CO₂²¹⁺ as a scalene triangle: a lower bound from the local energy, built term by term

An electron moves around these fixed nuclei, with positions (x, y, z) in bohr:
  1: charge 6 at (−0.16, 0.04, 0)
  2: charge 8 at (−0.01, −0.06, 0)
  3: charge 8 at (0.08, 0.05, 0)
E is the ground-state energy. In atomic units, without the constant repulsion between the nuclei, H = −∇²/2 + V, where V is the sum over the nuclei of −(charge)/(distance from the nucleus). Write Δ for ∇².
A variational calculation with many Gaussians gives E ≈ −120.27 (computed). The task is to prove a lower bound without a basis set.

Terms that are alike share a coefficient, and are written as sums:
  Σ is over all the nuclei
  Σ_A is over nucleus 1
  Σ_B is over nucleus 2
  Σ_C is over nucleus 3
  Σ_K is over the pair (2, 3), 0.14 apart
  Σ_L is over the pair (1, 2), 0.18 apart
  Σ_M is over the pair (1, 3), 0.24 apart
  Σ_T is over the triple (1, 2, 3)
Inside a sum, a, b and d are the electron's distances from the first, second and third nucleus. So |∇a| = 1 and Δa = 2/a, and c = ∇a·∇b is the cosine of the angle between the directions to the two nuclei. Also r² = x² + y² + z².

The local energy of φ = exp(−S) is
  W = Hφ/φ = V + ΔS/2 − |∇S|²/2.
For any state ψ, integration by parts gives ⟨ψ|H − W|ψ⟩ = ∫|∇ψ − ψ∇φ/φ|²/2 ≥ 0, so E ≥ inf W (Barta's inequality). Here S must be finite inside the region. It may have cusps, but no kink across a surface, which would add a delta function to W. W is concave in the coefficients of S, so optimizing them is a convex problem with one constraint for each configuration, and only a few constraints are active. Adding a multiple of f to S changes W at the rate Δf/2 − ∇S·∇f. It can raise the best bound by at most its coefficient times the sum of these rates, weighted by the active constraints' Lagrange multipliers. Limits are for ε → 0⁺. Where W diverges, the constraint is that its leading coefficient is not negative, and the rates are those of that coefficient. The rates use the printed coefficients. Multipliers and optimized values are only computed. The multipliers add up to 1, apart from those where W diverges, and negligible ones are left out. “Proved” means that W ≥ the bound was verified for all configurations by interval arithmetic on boxes, with 1/r as a coordinate far away, and with each pole bounded through its coefficient. Proved bounds are rounded down, and the gaps and their percentages come from the bounds and E as printed.

Start with S = α Σ_A(a) + β Σ_B(a) + γ Σ_C(a), a product of orbitals on all the nuclei. W's poles at the nuclei must not be negative, so α ≥ 6, β ≥ 8 and γ ≥ 8. But far away all the ∇a are parallel, so |∇S|² tends to at least 484, and the best bound is only −242. S needs each cusp only near its own nucleus.

Each new term comes from a scan of simple ones, with additive constants sized from the variational calculation. Every candidate in turn is added, with all the coefficients roughly optimized, and one is picked by how close its bound comes to the computed E, with a penalty for a long formula. The other candidates shown are sampled afterwards, favouring those that gain, but leaving out any that beat it or nearly tie. Pairs of the candidates shown are tried too, though some may be skipped. A pair is kept only if it looks clearly better than those tried that include the term picked and have no tiny coefficient. The search also tries dropping a term that it added earlier, or changing any additive constant in it. These tries are reported only when they are adopted.

Round 1. About 320 candidates are tried for a term δf, including these:
  f = Σ_B(√(0.02 + a²)), Δf = Σ_B(3/√(0.02 + a²) − a²/((0.02 + a²)√(0.02 + a²))).
  f = Σ_K((a − b)²/(a + b)²), Δf = Σ_K(4(a − b)/(a(a + b)²) − 4(a − b)/(b(a + b)²) + 4(1 − c)/(a + b)² − 4(a − b)²/(a(a + b)³) − 4(a − b)²/(b(a + b)³) + 12(1 + c)(a − b)²/(a + b)⁴).
  f = Σ_K((a − b)⁴), Δf = Σ_K(8(a − b)³/a − 8(a − b)³/b + 24(1 − c)(a − b)²).
  f = x/√(0.02 + r²), Δf = 3r²x/((0.02 + r²)²√(0.02 + r²)) − 5x/((0.02 + r²)√(0.02 + r²)).
  f = ln(0.5 Σ_A(exp(−8a)) + Σ_B(exp(−8a)) + Σ_C(exp(−8a))).
  f = Σ_K(ab/(a + b)), Δf = Σ_K(2a/(b(a + b)) + 2b/(a(a + b)) + 2c/(a + b) − 2a(2 + c)/(a + b)² − 2b(2 + c)/(a + b)² + 4ab(1 + c)/(a + b)³).
  f = Σ_A(√(0.05 + a²)), Δf = Σ_A(3/√(0.05 + a²) − a²/((0.05 + a²)√(0.05 + a²))).
With all the coefficients optimized again:
  f | best δ | bound
  Σ_B(√(0.02 + a²)) | −3.0 | −195.5
  Σ_K((a − b)²/(a + b)²) | −0.32 | −196.7
  Σ_K((a − b)⁴) | −260 | −186.7
  x/√(0.02 + r²) | no gain (meaning under about 1% of what is left to gain)
  ln(0.5 Σ_A(exp(−8a)) + Σ_B(exp(−8a)) + Σ_C(exp(−8a))) | −1.2 | −124.0
  Σ_K(ab/(a + b)) | 8.7 | −175.1
  Σ_A(√(0.05 + a²)) | −0.77 | −232.3
Keep ln(0.5 Σ_A(exp(−8a)) + Σ_B(exp(−8a)) + Σ_C(exp(−8a))), so that S = α Σ_A(a) + β Σ_B(a) + γ Σ_C(a) + δ ln(0.5 Σ_A(exp(−8a)) + Σ_B(exp(−8a)) + Σ_C(exp(−8a))).
With δ = −1.16, γ = 1.6, β = 1.95 and α = 0.87, E ≥ −124.1 is proved, which leaves a gap of 3.8 to the computed E.
At the optimum, the active constraints are:
  (1) (−0.033, −0.013, 0.088), 0.10 from nucleus 2: multiplier 0.68
  (2) (0.009, −0.115, 0), 0.058 from nucleus 2: multiplier 0.16
  (3) (0.12, 0.066, 0), 0.043 from nucleus 3: multiplier 0.16

Round 2. About 280 candidates are tried for a term ηf, including these:
  f = ln(Σ_A(exp(−15a)) + 0.5 Σ_B(exp(−15a)) + Σ_C(exp(−15a))).
  f = Σ_C(ln(0.3 + a)), Δf = Σ_C(2/(a(0.3 + a)) − 1/(0.3 + a)²).
  f = √(0.05 + r²), Δf = 3/√(0.05 + r²) − r²/((0.05 + r²)√(0.05 + r²)).
  f = Σ_L((a − b)²), Δf = Σ_L(12 − 4a/b − 4b/a − 4c).
  f = Σ_L(ln(0.05 + (a − b)²)), Δf = Σ_L(4(a − b)/(a(0.05 + (a − b)²)) − 4(a − b)/(b(0.05 + (a − b)²)) + 4(1 − c)/(0.05 + (a − b)²) + 8(a − b)²(c − 1)/(0.05 + (a − b)²)²).
  f = Σ_K(ln(a + b)), Δf = Σ_K(2/(a(a + b)) + 2/(b(a + b)) − 2(1 + c)/(a + b)²).
With all the coefficients optimized again:
  f | rates at (1), (2), (3) | weighted sum | best η | bound
  ln(Σ_A(exp(−15a)) + 0.5 Σ_B(exp(−15a)) + Σ_C(exp(−15a))) | 48, −8.7, −120 | 12 | 0.041 | −123.6
  Σ_C(ln(0.3 + a)) | −4.8, −12, 25 | −1.2 | −0.37 | −123.7
  √(0.05 + r²) | 2.0, −0.21, −1.8 | 1.0 | 2.7 | −121.9
  Σ_L((a − b)²) | 2.1, −3.3, 0.11 | 0.92 | 0.18 | −123.9
  Σ_L(ln(0.05 + (a − b)²)) | 34, −44, −0.55 | 16 | 0.017 | −123.8
  Σ_K(ln(a + b)) | −24, −32, −27 | −26 | −0.066 | −122.6
Keep √(0.05 + r²), so that S = α Σ_A(a) + β Σ_B(a) + γ Σ_C(a) + δ ln(0.5 Σ_A(exp(−8a)) + Σ_B(exp(−8a)) + Σ_C(exp(−8a))) + η√(0.05 + r²).
With η = 2.7, δ = −1.32, γ = 0.46, β = 0.8 and α = 0.37, E ≥ −121.93 is proved, which leaves a gap of 1.7.
At the optimum, the active constraints are:
  (1) (−0.16, −0.1, 0), 0.14 from nucleus 1: multiplier 0.49
  (2) (0.064, −0.05, 0), 0.075 from nucleus 2: multiplier 0.29
  (3) (−0.044, 0.02, 0.043), 0.097 from nucleus 2: multiplier 0.16
  (4) (0.1, 0.06, 0), 0.022 from nucleus 3: multiplier 0.06

Round 3. About 270 candidates are tried for a term ζf, including these:
  f = Σ_B(√(0.02 + a²)).
  f = ln(Σ_A(exp(−8a)) + Σ_B(exp(−8a)) + 0.7 Σ_C(exp(−8a))).
  f = Σ_K(ab/(0.3 + a + b)), Δf = Σ_K(2a/(b(0.3 + a + b)) + 2b/(a(0.3 + a + b)) + 2c/(0.3 + a + b) − 2a(2 + c)/(0.3 + a + b)² − 2b(2 + c)/(0.3 + a + b)² + 4ab(1 + c)/(0.3 + a + b)³).
  f = ln(10 Σ_A(exp(−6a)) + Σ_B(exp(−6a)) + Σ_C(exp(−6a))).
  f = Σ_M(a/(0.3 + b)), Δf = Σ_M(2/(a(0.3 + b)) − 2a/(b(0.3 + b)²) − 2c/(0.3 + b)² + 2a/(0.3 + b)³).
  f = 1/Σ(1/(0.05 + a)), for which, with m for the sum, ∇m = Σ((−1/(0.05 + a)²)∇a), Δm = Σ(2/(0.05 + a)³ − 2/(a(0.05 + a)²)) and Δf = 2|∇m|²/m³ − Δm/m².
  f = ln(Σ_A(exp(−6a)) + 0.2 Σ_B(exp(−6a)) + Σ_C(exp(−6a))).
With all the coefficients optimized again:
  f | rates at (1), (2), (3), (4) | weighted sum | best ζ | bound
  Σ_B(√(0.02 + a²)) | −2.4, 5.7, 4.0, −3.9 | 0.88 | 0.28 | −121.64
  ln(Σ_A(exp(−8a)) + Σ_B(exp(−8a)) + 0.7 Σ_C(exp(−8a))) | 34.8, −23.8, −21.2, −127 | −0.86 | −0.083 | −121.82
  Σ_K(ab/(0.3 + a + b)) | −2.38, 0.947, 0.812, 10.4 | −0.14 | −0.73 | −121.83
  ln(10 Σ_A(exp(−6a)) + Σ_B(exp(−6a)) + Σ_C(exp(−6a))) | 7.5, 8.8, −48, −14 | −2.3 | −0.16 | −121.60
  Σ_M(a/(0.3 + b)) | 2.4, −18, 28, −110 | −6.2 | −0.10 | −121.51
  1/Σ(1/(0.05 + a)) | −1.72, 0.483, 0.232, 11.2 | 0.0064 | no gain
  ln(Σ_A(exp(−6a)) + 0.2 Σ_B(exp(−6a)) + Σ_C(exp(−6a))) | 22, −13, −23, −130 | −4.5 | −0.088 | −121.61
Keep Σ_M(a/(0.3 + b)), so that S = α Σ_A(a) + β Σ_B(a) + γ Σ_C(a) + δ ln(0.5 Σ_A(exp(−8a)) + Σ_B(exp(−8a)) + Σ_C(exp(−8a))) + η√(0.05 + r²) + ζ Σ_M(a/(0.3 + b)).
With ζ = −0.1, η = 2.7, δ = −1.28, γ = 0.47, β = 0.97 and α = 0.67, E ≥ −121.56 is proved, which leaves a gap of 1.3.
At the optimum, the active constraints are:
  (1) (−0.04, 0.03, 0), 0.095 from nucleus 2: multiplier 0.33
  (2) (−0.19, −0.14, 0), 0.18 from nucleus 1: multiplier 0.3
  (3) (0.035, −0.085, 0), 0.051 from nucleus 2: multiplier 0.22
  (4) (0.123, 0.07, 0), 0.047 from nucleus 3: multiplier 0.15

Round 4. About 270 candidates are tried for a term κf, including these:
  f = ln(5 Σ_A(exp(−6a)) + Σ_B(exp(−6a)) + Σ_C(exp(−6a))).
  f = Σ_K(b/(0.1 + a)), Δf = Σ_K(2/(b(0.1 + a)) − 2b/(a(0.1 + a)²) − 2c/(0.1 + a)² + 2b/(0.1 + a)³).
  f = Σ_M(ln(a² + b²)), Δf = Σ_M(12/(a² + b²) − 4a²/(a² + b²)² − 4b²/(a² + b²)² − 8abc/(a² + b²)²).
  f = Σ_B(a²/(0.1 + a)), Δf = Σ_B(6/(0.1 + a) − 6a/(0.1 + a)² + 2a²/(0.1 + a)³).
  f = Σ_L(1/(a² + b²)), Δf = Σ_L(−12/(a² + b²)² + 8a²/(a² + b²)³ + 8b²/(a² + b²)³ + 16abc/(a² + b²)³).
  f = Σ_M(1/(a² + b²)), Δf = Σ_M(−12/(a² + b²)² + 8a²/(a² + b²)³ + 8b²/(a² + b²)³ + 16abc/(a² + b²)³).
With all the coefficients optimized again:
  f | rates at (1), (2), (3), (4) | weighted sum | best κ | bound
  ln(5 Σ_A(exp(−6a)) + Σ_B(exp(−6a)) + Σ_C(exp(−6a))) | −49, 35, 4.5, 16 | −2.3 | −0.075 | −121.45
  Σ_K(b/(0.1 + a)) | 22, −4.3, −19, 21 | 4.9 | 0.0078 | −121.48
  Σ_M(ln(a² + b²)) | 210, −67, −40, −60 | 31 | 0.027 | −121.17
  Σ_B(a²/(0.1 + a)) | 4.8, −6.2, 8.2, −6.3 | 0.58 | 0.15 | −121.47
  Σ_L(1/(a² + b²)) | −6400, 1700, 1700, 960 | −1100 | −0.000062 | −121.49
  Σ_M(1/(a² + b²)) | −7200, 630, 990, 1100 | −1800 | −0.00026 | −121.30
Keep Σ_M(ln(a² + b²)), so that S = α Σ_A(a) + β Σ_B(a) + γ Σ_C(a) + δ ln(0.5 Σ_A(exp(−8a)) + Σ_B(exp(−8a)) + Σ_C(exp(−8a))) + η√(0.05 + r²) + ζ Σ_M(a/(0.3 + b)) + κ Σ_M(ln(a² + b²)).
With κ = 0.03, ζ = −0.28, η = 3, δ = −1.27, γ = 0.04, β = 0.987 and α = 0.794, E ≥ −121.19 is proved, which leaves a gap of 0.92.
At the optimum, the active constraints are:
  (1) (−0.08, 0.02, 0.07), 0.11 from nucleus 1: multiplier 0.43
  (2) (0.04, −0.07, 0), 0.051 from nucleus 2: multiplier 0.25
  (3) (0.27, 0.13, 0), 0.21 from nucleus 3: multiplier 0.15
  (4) (0.1, 0.08, 0), 0.036 from nucleus 3: multiplier 0.08
  (5) (−0.06, 0.19, 0), 0.18 from nucleus 1: multiplier 0.08
  (6) (0.01, −0.08, 0), 0.028 from nucleus 2: multiplier 0.01

Round 5. About 260 candidates are tried for a term νf, including these:
  f = ln(Σ_A(exp(−10a)) + Σ_B(exp(−10a)) + 5 Σ_C(exp(−10a))).
  f = ln(Σ_A(exp(−15a)) + Σ_B(exp(−15a)) + 2 Σ_C(exp(−15a))).
  f = ln(Σ_A(exp(−15a)) + Σ_B(exp(−15a)) + 0.03 Σ_C(exp(−15a))).
  f = Σ_T(abd/(a + b + d)³).
With all the coefficients optimized again:
  f | rates at (1), (2), (3), (4), (5), (6) | weighted sum | best ν | bound
  ln(Σ_A(exp(−10a)) + Σ_B(exp(−10a)) + 5 Σ_C(exp(−10a))) | 15, −33, 97, −130, 64, −74 | 6.7 | 0.027 | −121.05
  ln(Σ_A(exp(−15a)) + Σ_B(exp(−15a)) + 2 Σ_C(exp(−15a))) | 30.5, −60.4, 146, −194, 111, −234 | 11 | 0.031 | −120.92
  ln(Σ_A(exp(−15a)) + Σ_B(exp(−15a)) + 0.03 Σ_C(exp(−15a))) | −6.7, −150, 170, 65, 73, −340 | −7.2 | no gain
  Σ_T(abd/(a + b + d)³) | −1.4, 0.24, −0.38, 2.5, −0.31, 6.0 | −0.36 | −0.080 | −121.15
Keep ln(Σ_A(exp(−15a)) + Σ_B(exp(−15a)) + 2 Σ_C(exp(−15a))), so that S = α Σ_A(a) + β Σ_B(a) + γ Σ_C(a) + δ ln(0.5 Σ_A(exp(−8a)) + Σ_B(exp(−8a)) + Σ_C(exp(−8a))) + η√(0.05 + r²) + ζ Σ_M(a/(0.3 + b)) + κ Σ_M(ln(a² + b²)) + ν ln(Σ_A(exp(−15a)) + Σ_B(exp(−15a)) + 2 Σ_C(exp(−15a))).
With ν = 0.03, κ = 0.02, ζ = −0.2, η = 2.9, δ = −1.37, γ = 0.1, β = 0.798 and α = 0.666, E ≥ −120.94 is proved, which leaves a gap of 0.67.

So far, S = 0.666 Σ_A(a) + 0.798 Σ_B(a) + 0.1 Σ_C(a) − 1.37 ln(0.5 Σ_A(exp(−8a)) + Σ_B(exp(−8a)) + Σ_C(exp(−8a))) + 2.9√(0.05 + r²) − 0.2 Σ_M(a/(0.3 + b)) + 0.02 Σ_M(ln(a² + b²)) + 0.03 ln(Σ_A(exp(−15a)) + Σ_B(exp(−15a)) + 2 Σ_C(exp(−15a)))
gives E ≥ −120.94. The gap is 0.56% of the binding energy, −E.

The search went further. Those steps are left out, as each gained little or was not proved, but they did lead to a better bound. The best one proved is E ≥ −120.85, which leaves a gap of 0.58, and comes from
  S = 0.74 Σ_A(a) + 0.754 Σ_B(a) + 0.03 Σ_C(a) − 1.343 ln(0.5 Σ_A(exp(−8a)) + Σ_B(exp(−8a)) + Σ_C(exp(−8a))) + 3.04√(0.05 + r²) − 0.27 Σ_M(a/(0.3 + b)) + 0.028 Σ_M(ln(a² + b²)) + 0.026 ln(Σ_A(exp(−15a)) + Σ_B(exp(−15a)) + 2 Σ_C(exp(−15a))) − 0.002 Σ_L(1/(0.05 + ab)).